Heisenberg network of seven spins with a mode that reaches two spins

With Pauli matrices X, Y, Z, and no cut-off on the quanta, whose energy is the unit,
H = h + a†a + gV(a + a†), g = 0.8,
h = X₁X₂ + Y₁Y₂ + Z₁Z₂ + X₁X₇ + Y₁Y₇ + Z₁Z₇ + X₂X₃ + Y₂Y₃ + Z₂Z₃ + X₃X₄ + Y₃Y₄ + Z₃Z₄ + X₃X₆ + Y₃Y₆ + Z₃Z₆ + X₄X₅ + Y₄Y₅ + Z₄Z₅ + X₅X₆ + Y₅Y₆ + Z₅Z₆ + X₆X₇ + Y₆Y₇ + Z₆Z₇,
V = Z₂ + Z₄.
Enclose the lowest energy E.

Bounds are rounded outwards (lower ones down, upper ones up). Gaps come from the printed numbers.

h has the lowest level −12.600. With |A|² = A†A, dropping |a + gV|² leaves h − 0.64V² ≥ −14.289, where
V² = 2 + 2Z₂Z₄.
The bound ignores the commutators
C = [h, V] = −2i(X₁Y₂ − Y₁X₂ − X₂Y₃ + Y₂X₃ + X₃Y₄ − Y₃X₄ − X₄Y₅ + Y₄X₅),
D = [V, C] = −4(X₁X₂ + Y₁Y₂ + X₂X₃ + Y₂Y₃ + X₃X₄ + Y₃Y₄ + X₄X₅ + Y₄Y₅),
C†C = 32 − 8(Z₁Z₂ − X₁X₃ − Y₁Y₃ + Z₂Z₃ − X₂X₄ − Y₂Y₄ + Z₃Z₄ − X₃X₅ − Y₃Y₅ + Z₄Z₅) + 8(X₁Y₂X₃Y₄ − X₁Y₂Y₃X₄ − Y₁X₂X₃Y₄ + Y₁X₂Y₃X₄ − X₁Y₂X₄Y₅ + X₁Y₂Y₄X₅ + Y₁X₂X₄Y₅ − Y₁X₂Y₄X₅ + X₂Y₃X₄Y₅ − X₂Y₃Y₄X₅ − Y₂X₃X₄Y₅ + Y₂X₃Y₄X₅).

Eigenstates have ⟨[H, Va]⟩ = ⟨(C − V)a − gV²⟩ = 0. Adding cg times this and its adjoint turns the square into |a + g(1 − c)V − gcC|², and leaves h − g²[(1 + c²)V² − c(1 − c)D + c²C†C]. Its lowest level, a lower bound on E for any c, is at least −14.049 at c = 0.03, −13.940 at 0.05, −13.848 at 0.1, −14.031 at 0.15 and −14.542 at 0.2 (near the best of eleven values tried, 70 ms in all). For c = 0.1 the operator is
h − 0.6464V² + 0.0576D − 0.0064C†C = −1.4976 + 0.7696(X₁X₂ + Y₁Y₂ + X₂X₃ + Y₂Y₃ + X₃X₄ + Y₃Y₄ + X₄X₅ + Y₄Y₅) + 1.0512(Z₁Z₂ + Z₂Z₃ + Z₃Z₄ + Z₄Z₅) − 0.0512(X₁X₃ + Y₁Y₃ + X₂X₄ + Y₂Y₄ + X₃X₅ + Y₃Y₅) + X₁X₇ + Y₁Y₇ + Z₁Z₇ + X₃X₆ + Y₃Y₆ + Z₃Z₆ + X₅X₆ + Y₅Y₆ + Z₅Z₆ + X₆X₇ + Y₆Y₇ + Z₆Z₇ − 1.2928Z₂Z₄ − 0.0512(X₁Y₂X₃Y₄ − X₁Y₂Y₃X₄ − Y₁X₂X₃Y₄ + Y₁X₂Y₃X₄ − X₁Y₂X₄Y₅ + X₁Y₂Y₄X₅ + Y₁X₂X₄Y₅ − Y₁X₂Y₄X₅ + X₂Y₃X₄Y₅ − X₂Y₃Y₄X₅ − Y₂X₃X₄Y₅ + Y₂X₃Y₄X₅).

The adiabatic bound works with the coordinate q = (a + a†)/2 instead. The zero-point energy of an oscillator of frequency κ gives a†a ≥ (1 − κ²)q² − (1 − κ)/2, and what is left can be minimized at each q. The lowest level of h + 1.6qV is concave in q, so it lies above its chords, and its slope is at most 3.2 in size. At q = 0, ±0.25, …, ±2 it is at least −12.601, −12.975, −13.462, −14.017, −14.617, −15.252, −15.914, −16.596, −17.295. With κ = 0.15 the worst piece is −11.942 − 2.648q + 0.9775q² − 0.425, at q ≈ 1.354, so E ≥ −14.161. A finer and wider grid gives −14.158 at κ = 0.15, and a coherent state at q = 1.3125 gives E ≤ −13.692.

Ritz gives −13.114 with 1 quantum, −13.408 with 2, −13.668 with 4 and −13.74256 with 8. From below, E ≥ x if every 128×128 pivot Fₙ = h + n − x − (n + 1)g²VFₙ₊₁⁻¹V is positive, where a completed square shows Fₙ ≥ n/2 for large n. With that and Ritz at 25 quanta, E is in [−13.7434474, −13.7434473] (0.6 s). Relative to the shift from h's level (≈ 1.14) the gaps are 48% (square), 9.2% (commutator) and 36% (adiabatic).

uncertified means | h | V² | D | C†C
lowest level at c = 0 | −12.41 | 2.94 | 14.83 | 49.70
at c = 0.1 | −12.16 | 3.20 | 12.35 | 52.42
Ritz state, with ⟨a†a⟩ ≈ 1.6 | −12.00 | 3.26 | 11.60 | 54.49

As g varies, with the lower bounds on the left:
g | square | commutator (c) | adiabatic (κ) | E | coherent state
0.2 | −12.694 | −12.656 (0.1) | −12.779 (0.8) | [−12.640, −12.639] | −12.622
0.4 | −12.983 | −12.837 (0.1) | −13.043 (0.55) | [−12.780, −12.779] | −12.727
0.6 | −13.500 | −13.197 (0.1) | −13.459 (0.3) | [−13.101, −13.100] | −13.037
0.8 | −14.289 | −13.848 (0.1) | −14.158 (0.15) | [−13.744, −13.743] | −13.692
1.2 | −16.852 | −16.359 (0.05) | −16.751 (0.05) | [−16.286, −16.285] | −16.260
1.6 | −20.869 | −20.478 (0.03) | −20.916 (0.05) | [−20.426, −20.425] | −20.415